A one-dimensional cluster A₂B with contact forces

The real line holds two bosons A of mass 1 and one particle B of mass 5. H = Σpᵢ²/2mᵢ + Σgᵢⱼδ(xᵢ − xⱼ) over three pairs (ħ = 1), where g(AA) = −4 and g(AB) = −3. Is A₂B stable, and where is the bottom E of its spectrum?

Decimal bounds, including those on the margin of stability, are rounded outwards (lower ones down, upper ones up). Percentages come from the printed bounds.

A pair of reduced mass μ has the cusp exp(−κ|x|), with κ = −μg: κ(AA) = 4 × 1/2 = 2 and κ(AB) = 3 × 5/6 = 5/2. So A₂ is bound at −½ × 2 × 4 = −4 and AB is bound at −½ × 5/2 × 3 = −15/4.

Hall–Post: the internal kinetic energy is the sum of the pairs' relative ones with weights (mᵢ + mⱼ)/7, and each weight divides that pair's energy. That gives E ≥ −4/(2/7) − 2 × (15/4)/(6/7) = −91/4 = −22.7500.

Barta: E is at least the least Hψ/ψ of any positive ψ. The product ψ of the three cusps cancels every δ, and decays in each gap at the rate a = Σκ of the pairs spanning it. With vᵢ = −∂ᵢ ln ψ/mᵢ, the two orderings up to reflection have
ordering | a | v | Hψ/ψ = −Σ½mv² | probability
AAB | 9/2, 5 | −9/2, −1/2, 1 | −81/8 − 1/8 − 5/2 = −51/4 | 9/14
ABA | 9/2, 9/2 | −9/2, 0, 9/2 | −81/8 − 81/8 = −81/4 | 5/14
The least value, in ABA, proves E ≥ −81/4 = −20.2500. The probabilities go as 1/Πa, halved for ABA with no separate mirror image, and averaging gives E ≤ −108/7 ≤ −15.4285.

The v need not be a gradient. Squaring ∂ᵢ + mᵢvᵢ proves E ≥ −max Σ½mv² whenever the separation speeds of two neighbours, before and after their exchange, add up to at least −2g: 8 for AA and 6 for AB. The optimum rounds to this, with v reversed and negated in mirror images.
ordering | v | Σ½mv²
AAB | −4.89, −0.89, 1.15 | 15.65835
ABA | −3.96, 0, 3.96 | 15.6816
In AAB, for instance, AA has 2 × 4 = 8 and AB has 2.04 + 3.96 = 6 with ABA. Hence E ≥ −15.6816.

For an upper bound, let the rate in a gap depend freely on the two groups that it separates: a = 4.4 for A–AB and 5.4 for B–A₂.
ordering | probability | v | Σ½mv² | contacts Σga
AAB | 0.6197 | −4.4, −1, 1.08 | 13.10 | −17.6 − 16.2 = −33.8
ABA | 0.3803 | −4.4, 0, 4.4 | 19.36 | −13.2 − 13.2 = −26.4
The unrounded entries give E ≤ −15.5078, and sums of 3, 8 and 24 such functions, with identical particles told apart and then symmetrized, give −15.5409, −15.5731 and −15.5795 (0.71 s).

Against E ≤ −15.5795, relative gaps are 46% for Hall–Post, 30% for Barta and 0.57% for the unrounded v, whose bound is −15.6682 (6 ms). Uncertified, the optimum's multipliers (and the trial state) give probability 0.578 (0.603) to AAB and 0.422 (0.397) to ABA, while ⟨δ⟩ is 2.83 (2.78) for AA and 3.34 (3.34) for AB.

Thresholds are −4 for B + A₂ and −15/4 for A + AB. So A₂B is stable, by at least 11.5795 and at most 11.6682, against B + A₂.